Lower bounds from spin-reflection positivity for a C₁₂H₁₀ hydrocarbon with one square and one hexagon in the Hubbard model

The molecule is C₁₂H₁₀, with the SMILES C=C1C=CC(=C)C(C2=CC=C2)=C1. Its 12 carbons, numbered in that order, have one π orbital each, and the 13 bonds are 1–2–3–4–5–6, 7–8–9–10–11, 2–12, 5–7, 7–12 and 8–11. The Hamiltonian is H = −t Σ hᵢⱼ + U Σ nᵢ↑nᵢ↓, where hᵢⱼ = Σσ (c†ᵢσ cⱼσ + h.c.) hops along a bond. Here t = 1 and U = 2, so energies are in units of t.

E(M) is the lowest energy of this finite lattice model with 12 π electrons and Sᶻ = M, that is, with total spin at least M. We certify these energies and the spin gap.

Bounds are rounded outwards (lower ones down, upper ones up), unless marked ≈. Differences and percentages come from the printed numbers, and errors marked < are rounded up.

Atoms 1, 3, 5, 8, 10 and 12 form one sublattice, against six in the other, and we start from half the difference, M = 0. Exchange particles and holes for the down spins, with a sign on one sublattice. A state becomes a 924×924 matrix W, indexed by the occupations a of six up electrons and b of six down holes. H acts as L(W) = TW + WT + D∘W, where T is the spinless hopping, ∘ multiplies entries, and D(a, b) = 12 − 2a·b. The cross term is minus a Gram matrix.

Replacing a Hermitian W by |W| can't raise that term and changes no other, so some lowest state has W₀ ⪰ 0 (Lieb). If W ≻ 0 and L(W) ⪰ eW, then E(0) tr(W₀W) = tr(W₀L(W)) ≥ e tr(W₀W). This matrix form of Barta's bound needs only 924×924 factorizations for 853,776 amplitudes. The Hückel levels are ±2.376, ±1.969, ±1.478, ±1.071, ±0.382 and 0 (twice). W = 1 has L(W) = 2T, so the lowest six give e ≈ 2×(−7.276) = −14.552. The best determinant found gives −9.28161 and a converged Lanczos vector −9.91620. Errors below are measured from the latter, as shares of the correlation energy between the two, 0.63459.

The matrix exp(−βT) is a projected spin-density-wave state, and multiplying its entries by exp(−gD), a Gutzwiller factor, keeps it positive. With tr W² = 1 and δ = 10⁻⁷ added to the diagonal, the largest e and the Rayleigh quotient bracket E(0) (a dash is below −100):

β | g = 0 | g = 0.05 | g = 0.1 | g = 0.2 | g = 0.3
0.3 | [−11.7, −6.4] | [−11.9, −6.0] | [−12.1, −5.6] | [−12.4, −4.8] | [−12.7, −4.1]
0.5 | [−10.86, −8.3] | [−11.0, −8.0] | [−11.2, −7.7] | [−11.6, −6.9] | [−11.9, −6.1]
0.7 | [−27, −9.09] | [−11.3, −9.01] | [−10.65, −8.8] | [−11.1, −8.2] | [−11.5, −7.4]
1.5 | [–, −9.29] | [−44, −9.56] | [−18.9, −9.71] | [−10.48, −9.69] | [−10.71, −9.28]
3 | [–, −9.07] | [−59, −9.42] | [−31, −9.66] | [−22, −9.81] | [−17.7, −9.55]
10 | [–, −8.93] | [–, −9.30] | [−96, −9.55] | [−82, −9.74] | [−64, −9.52]

The best lower bound here, at β = 1.5 and g = 0.2, errs by 89%, and the best upper bound, at β = 3 and g = 0.2, by 17%. The latter state's own lower bound is worse than that of W = 1. Lanczos vectors grown from W = 1 needn't be positive, so δ is tuned for their lower bounds.

steps | least eigenvalue of W | δ | E(0) ≥ | error | E(0) ≤ | error
4 | −0.03 | 0.1 | −12.10 | 344% | −8.107 | 285%
8 | −0.007 | 0.03 | −10.58 | 105% | −9.703 | 34%
12 | −0.002 | 0.03 | −11.67 | 276% | −9.872 | 7.0%
16 | −0.001 | 0.01 | −11.40 | 234% | −9.9090 | 1.1%
24 | −10⁻⁴ | 0.001 | −10.20 | 45% | −9.91606 | 0.022%
32 | −3×10⁻⁶ | 10⁻⁴ | −9.945 | 4.5% | −9.91620 | <0.002%

After 89 Lanczos steps, W's eigenvalues begin 0.622, 0.622, 0.204, 0.204 and 0.129. With δ = 10⁻⁷ it proves −9.91623 ≤ E(0) ≤ −9.91620, in 13 s. Other sectors go the same way.

M | size of W | free electrons | E(M) ≥ | E(M) ≤ | E(M) − E(M − 1)
0 | 924 | −14.552 | −9.9163 | −9.9162 | –
1 | 792 | −14.552 | −9.8229 | −9.8228 | [0.0933, 0.0935]
2 | 495 | −13.788 | −9.3965 | −9.3964 | [0.4263, 0.4265]
3 | 220 | −11.646 | −7.9528 | −7.9527 | [1.4436, 1.4438]
4 | 66 | −8.690 | −5.8431 | −5.8430 | [2.1096, 2.1098]
5 | 12 | −4.752 | −3.1834 | −3.1833 | [2.6596, 2.6598]
6 | 1 | 0.000 | 0.0000 | 0.0000 | [3.1833, 3.1834]

So the ground state is a singlet, and the lowest state of higher spin is 0.0933 to 0.0935 above it, against 0.000 for free electrons.